Second-order bounds on the double occupancy of H in GeH₃⁺

GeH₃⁺ is trigonal planar, in the yz plane with one bond along z. It has Ge–H = 1.53 Å. Ĥ is the Coulomb Hamiltonian of 6 electrons (28 more are frozen) in 7 orbitals: 5a₁′² 4e′⁴ of Hartree–Fock (RHF) in cc-pVDZ, and the 4 virtual combinations closest to the STO-3G space. Its rounded integrals define a finite-basis problem, not the continuum one. Energies are in Eh, with totals counted from E(RHF) = −2076.761 Eh. The Fock levels are 5a₁′ −0.987 (64% on Ge), 4e′ −0.751 (55% on H), 3a₂″ −0.181 (100% on Ge), 6a₁′ 0.022 (65% on H) and 5e′ 0.203 (56% on Ge). Percentages are uncertified weights of orbitals on sets of like atoms and, below, of vectors in excitations i → a of the RHF determinant (only the largest are listed).

ψ is the lowest of 152 ¹A₁ states (in C₂v), and A is the double occupancy of H, n↑n↓ in its atomic 1s orbital, averaged over the 3 such atoms. Operators are projected on these states. Atomic orbitals are the valence STO-3G functions, projected on the active orbitals and Löwdin-orthogonalized. Enclose ⟨A⟩ in ψ with a width quadratic in the error of the trial states φ: configuration interaction truncated by excitation rank. A sharp floor under the second level may be used. Bounds are rounded outwards. Widths are taken from the printed bounds; other table entries, intermediate steps and diagnostics use unrounded values.

As exceptions, shares of the width and ratios quoted in the text come from the printed numbers. The bound s on the sine of φ's angle to ψ is rounded up.

On the ¹A₁ states, verified factorizations give A₋ = 0 ≤ A ≤ A₊ = 1. The second ¹A₁ level (61% 4e′ → 6a₁′), rounded down, is β = 0.442. A verified Cholesky factorization of Ĥ − β plus a rank-one term proves that only ψ lies below it (this step needs the whole matrix, and is not timed below). Let E and a be the means in φ, r = (Ĥ − E)φ, σ = ‖r‖ and f = (A − a)φ. By Temple and Eckart, the sine of φ's angle to ψ is at most s = σ/√(σ² + (β − E)²).

For x ⊥ φ, subtracting [Ĥ, |x⟩⟨φ| − |φ⟩⟨x|] from A leaves ⟨A⟩ unchanged since ψ is an eigenstate (the hypervirial theorem). In φ, the mean becomes a′ = a − 2⟨r, x⟩ and the spread ρ = ‖f − Kx‖, where K is Ĥ − E projected off φ. Splitting ψ along and across φ then puts ⟨A⟩ between a′ ∓ 2sρ + s²(A∓ − a′ ∓ 2σ‖x‖), and solving Kx ≈ f removes the term linear in s.

CISDT has E = −0.0464 and σ = 0.04851, so s = 0.04851/√(0.04851² + 0.4884²) ≈ 0.0989. It has a = 0.1872, ‖f‖ = 0.2199 and ⟨r, f⟩ = 0.00132. On f, K has mean 0.91909 and root mean square 0.95376, so the best multiple is x = (0.91909/0.95376²) f = 1.01 f, with ρ = 0.2199×√(1 − (0.91909/0.95376)²) ≈ 0.059. With x minimizing ρ among m vectors f, Kf, …:
m | ms | ρ | ‖x‖ | a′ | 2sρ | lower | upper
0 | – | 0.220 | 0 | 0.1872 | 0.0435 | 0.141 | 0.239
1 | 1 | 0.0587 | 0.222 | 0.1845 | 0.0116 | 0.170 | 0.205
2 | 4 | 0.0221 | 0.253 | 0.1849 | 0.00437 | 0.178 | 0.198
4 | 7 | 0.00274 | 0.261 | 0.1850 | 0.000542 | 0.182 | 0.194
8 | 9 | 6.39×10⁻⁵ | 0.261 | 0.1850 | 1.26×10⁻⁵ | 0.182 | 0.194

At m = 4 the bounds are 0.1850 − 0.000542 − 0.00977×(0.185 + 0.025) and 0.1850 + 0.000542 + 0.00977×(0.815 + 0.025). The two terms in ρ are then 9.0% of the width, against 89% at m = 0. The last x is 51% 4e′ → 5e′, 25% 5a₁′ → 6a₁′ and 5.3% 4e′² → 6a₁′ 5e′, and its largest contributions to a′ − a are −0.00058 (4e′⁴ → 6a₁′² 5e′²), −0.00044 (5a₁′ 4e′³ → 6a₁′ 5e′³) and −0.00044 (5a₁′² 4e′² → 6a₁′² 5e′²).

Diagonalization gives 0.184945, from which these errors are counted. Each row uses the first m within 15% of its best width, and the last column divides its width by 0.0538, the distance from RHF's 0.2387 to the uncertified true 0.1849 (A₋ or A₊ marks a bound no better than that):
φ | dimension | σ | s | error of a | of the last a′ | width at m = 0 | m used | lower | upper | relative width
RHF | 1 | 0.236 | 0.471 | 0.054 | −0.0031 | 0.64 | 4 | 0.10 | 0.40 | 5.6
CISD | 35 | 0.0573 | 0.117 | 0.0032 | 4.3×10⁻⁵ | 0.13 | 4 | 0.181 | 0.198 | 0.32
CISDT | 80 | 0.0485 | 0.0989 | 0.0022 | 1.3×10⁻⁵ | 0.098 | 4 | 0.182 | 0.194 | 0.22
CISDTQ | 130 | 0.00633 | 0.0130 | 4.1×10⁻⁵ | 1.5×10⁻⁷ | 0.012 | 8 | 0.18491 | 0.18509 | 0.0033
CISDTQ5 | 147 | 0.00447 | 0.00914 | 1.8×10⁻⁵ | −1.3×10⁻⁸ | 0.0082 | 8 | 0.184928 | 0.185015 | 0.0016

From CISD to CISDTQ5, s falls 13-fold, the plain width 16-fold and the corrected one 200-fold. The RHF value, 0.2386855, is first excluded by CISD, and CISDTQ5 proves that correlation in this space lowers ⟨A⟩ by 0.053670 to 0.053758.

Changing Ge–H from 1.53 Å, with new orbitals, CISDTQ5 gives:
Ge–H | RHF | range | s | m | ρ | a′ | lower | upper
1.30 Å | 0.259 | [0, 1] | 0.0048 | 8 | 5.7×10⁻⁵ | 0.216315 | 0.216309 | 0.216333
1.80 Å | 0.22 | [0, 1] | 0.024 | 8 | 0.00011 | 0.15022 | 0.15013 | 0.15071
2.10 Å | 0.205 | [0, 1] | 0.069 | 8 | 0.00023 | 0.1140 | 0.1133 | 0.1183
2.40 Å | 0.197 | [0, 1] | 0.20 | 4 | 0.0033 | 0.083 | 0.078 | 0.119

So ⟨A⟩ falls at each step up to 2.10 Å.